Bottom of the lowest band, from local energies, in an oblique lattice with plane group p2

A particle in the infinite continuum has H = −∇² + V, where

V = −0.8 C₁ + 0.3 C₂
C₁ = cos x
C₂ = cos(x − y)

The coordinates are the phases bᵢ·r of the cell's reciprocal basis, so ∇² = ∂x² + 0.5∂x∂y + 1.25∂y², with energies in units of ħ²b₁²/2m. Reciprocal vectors G = (h, j) have integer entries, and |G|² = h² + 0.5hj + 1.25j². Bound the least energy E₀, which is measured from V's mean.

Bounds are rounded outwards (lower ones down, upper ones up). Percentages come from the printed numbers.

Term by term, V ≥ v = −(0.8×1 + 0.3×1) = −1.1. To improve on E₀ ≥ −1.1, write H = (∇ + ∇S)†·(∇ + ∇S) + ε, with S real and periodic. Here ε = V + ∇²S − |∇S|² is the local energy of exp(−S). The first term is nonnegative and annihilates exp(−S), so min ε ≤ E₀ ≤ max ε (Barta).

Build S from C₁ and C₂. Each symmetrized wave C below has −∇²C = tC, so its coefficient in ∇Cᵢ·∇Cⱼ is that in CᵢCⱼ times (tᵢ + tⱼ − t)/2.

wave | t | size at most
C₁ | 1 | 1
C₂ | 1.75 | 1
C₃ = cos y | 1.25 | 1
C₄ = cos 2x | 4 | 1
C₅ = cos(2x − y) | 4.25 | 1
C₆ = cos(2x − 2y) | 7 | 1

C₁² = 1/2 + (1/2) C₄, so |∇C₁|² = 1/2 − (1/2) C₄
C₁C₂ = (1/2) C₃ + (1/2) C₅, so ∇C₁·∇C₂ = (3/8) C₃ − (3/8) C₅
C₂² = 1/2 + (1/2) C₆, so |∇C₂|² = 7/8 − (7/8) C₆

For S = s₁C₁ + s₂C₂, ε has mean −0.5 s₁² − 0.875 s₂², and its terms include C₁ times −0.8 − s₁ and C₂ times 0.3 − 1.75 s₂.

The coefficients −0.8 and 6/35 would make ∇²S cancel V. Tuned for a term-by-term estimate, S = −0.37 C₁ + 0.17 C₂ gives
ε = −0.0937375 − 0.43 C₁ + 0.0025 C₂ + 0.047175 C₃ + 0.06845 C₄ − 0.047175 C₅ + 0.0252875 C₆.
The waves add up to at most 0.6206 in size, so E₀ ≥ −0.715.

Tuned for the true minimum, S = −0.46 C₁ + 0.13 C₂ gives
ε = −0.1205875 − 0.34 C₁ + 0.0725 C₂ + 0.04485 C₃ + 0.1058 C₄ − 0.04485 C₅ + 0.0147875 C₆.
Subdivision proves −0.461 ≤ ε ≤ 0.42 everywhere.

Since min ε is concave in S, it can be maximized numerically, and then proved by subdivision. The listed waves join S in order of their terms' sizes in the last ε above. The shortfall is measured from the upper end of −0.2895881 ≤ E₀ ≤ −0.2895880, which Ritz's method and a Schur complement give in 469 fully symmetric functions (the ground state is positive, so it has that symmetry).

waves in S | rounded coefficients of C₁, C₂ | E₀ ≥ | relative shortfall | time
C₁ and C₂ | −0.46, 0.13 | −0.461 | 59% | 17 ms
+ C₃, C₄ | −0.58, 0.13 | −0.355 | 23% | 47 ms
+ C₅, C₆ | −0.61, 0.15 | −0.326 | 13% | 70 ms
+ 6 more from the previous row's ε | −0.68, 0.16 | −0.301 | 3.9% | 0.1 s
+ 12 more from the previous row's ε | −0.71, 0.16 | −0.2913 | 0.59% | 0.2 s
+ 24 more from the previous row's ε | −0.71, 0.16 | −0.289654 | 0.023% | 0.9 s

Add one wave to C₁ and C₂ and optimize again. C₃ with a rounded coefficient of 0.064 gives E₀ ≥ −0.391 (removing 41% of the shortfall), C₄ with 0.033 gives −0.398 (37%), C₅ with −0.023 gives −0.395 (39%) and C₆ with 0.0068 gives −0.430 (18%).

Second-order perturbation theory gives −0.8²×(1/2)/1 − 0.3²×(1/2)/1.75 ≈ −0.3457, which is provably too low, by about 19% of |E₀|.